Casimir inequalities for a spin-½ Heisenberg strip with five sites, three squares and four hexagons per cell

Each cell n ∈ ℤ has spins aₙ, bₙ, cₙ, dₙ and fₙ of length ½ (ħ = 1), and

H = Σₙ [aₙ·bₙ + aₙ·dₙ + bₙ·fₙ + dₙ·fₙ − bₙ·cₙ − cₙ·dₙ + cₙ·aₙ₊₁ + fₙ·cₙ₊₁].

Bound the ground-state energy per cell, e, in exact rationals by adding angular momenta.

Bounds and percentage ranges are rounded outwards (lower ends down, upper ends up), but a fraction's decimal after ≈ is rounded to the nearest. The gap and percentages come from the printed bounds.

Averaged over n, let x = ⟨aₙ·bₙ + aₙ·dₙ + bₙ·fₙ + dₙ·fₙ⟩/4, y = ⟨bₙ·cₙ + cₙ·dₙ⟩/2 and z = ⟨cₙ·aₙ₊₁ + fₙ·cₙ₊₁⟩/2, so that e = 4x − 2y + 2z. A block here is two groups of spins, with one coupling inside each and one between them. The pairs in a group of total length A add up to [A(A + 1) − Σs(s + 1)]/2, and groups of lengths A ≥ B have a scalar product in [−B(A + 1), AB]. A block's lowest level, averaged over its images under the lattice's symmetries, is a linear inequality on the means, and a linear program combines these.

Single bonds give x ≥ −3/4, y ≤ 1/4 and z ≥ −3/4, so e ≥ −3 − 1/2 − 3/2 = −5.

Blocks of three spins:
- a₁·(b₁ + d₁) ≥ −½×(1 + 1), so x ≥ −1/2 (the last optimum had −3/4).
- a₂·(c₁ + b₂) ≥ −½×(1 + 1), so x + z ≥ −1 (was −3/2).
Then e = 2x + 2(x + z) − 2y ≥ −1 − 2 − 1/2 = −7/2 = −3.5. An optimal point is x = −1/2, y = 1/4, z = −1/2.

Blocks of four spins:
- f₁·(b₁ + d₁ + c₂) ≥ −½×(3/2 + 1), so 2x + z ≥ −5/4 (was −3/2).
Then e = 2(2x + z) − 2y ≥ −5/2 − 1/2 = −3. An optimal point is x = −1/2, y = 1/4, z = −1/4. Such blocks of five or six gain nothing in x, y and z alone.

All two-group blocks of up to six among seven consecutive spins (ordered a₁, b₁, c₁, d₁, f₁, a₂, …), with 15 unknowns, stay at −3.

From above, take products of blocks in which two groups at full length are coupled to their least total spin. The projection theorem gives the moments, and a bond between blocks has their product. Periods of 1 and 2 cells were searched.
- Single spins, repeated every cell: point a₁, f₁ up and b₁, c₁, d₁ down. Then x = −1/4, y = 1/4 and z = −1/4, so e ≤ −2.
- Pairs: nothing lower was found.
- Up to five spins, repeated every cell: couple b₁ + d₁ + c₂ (spin 3/2) with a₁ + f₁ (spin 1) to total spin ½, pointing up, so that, for example, ⟨a₁·b₁⟩ = −5/12, ⟨bᶻ₁⟩ = 5/18 and ⟨aᶻ₁⟩ = −1/6. Then x = −5/12, y = 25/324 and z = (−5/108 − 5/12)/2 = −25/108, so e ≤ −185/81 ≈ −2.2840.

Numerically, locally translation-invariant density matrices on 11 spins certify e ≥ −2.791 (0.8 s for the best cluster tried), and a matrix-product state of bond dimension 32 certifies e ≤ −2.727 (0.8 s). The gap between the rational bounds −3 and −185/81 is 0.716, about 26% of |e| ≈ 2.727. By the numerical bounds, the rational lower bound's own error is 29 to 39% of that gap.

The matrix-product state has x = −0.412, y = 0.201 and z = −0.339 (uncertified). Its excess over −3 is the sum of each inequality's slack times its multiplier:

inequality | slack | multiplier | product
2x + z ≥ −5/4 | 0.087 | 2 | 0.174
y ≤ 1/4 | 0.049 | 2 | 0.098

These products, from the rounded means, add up to 0.272.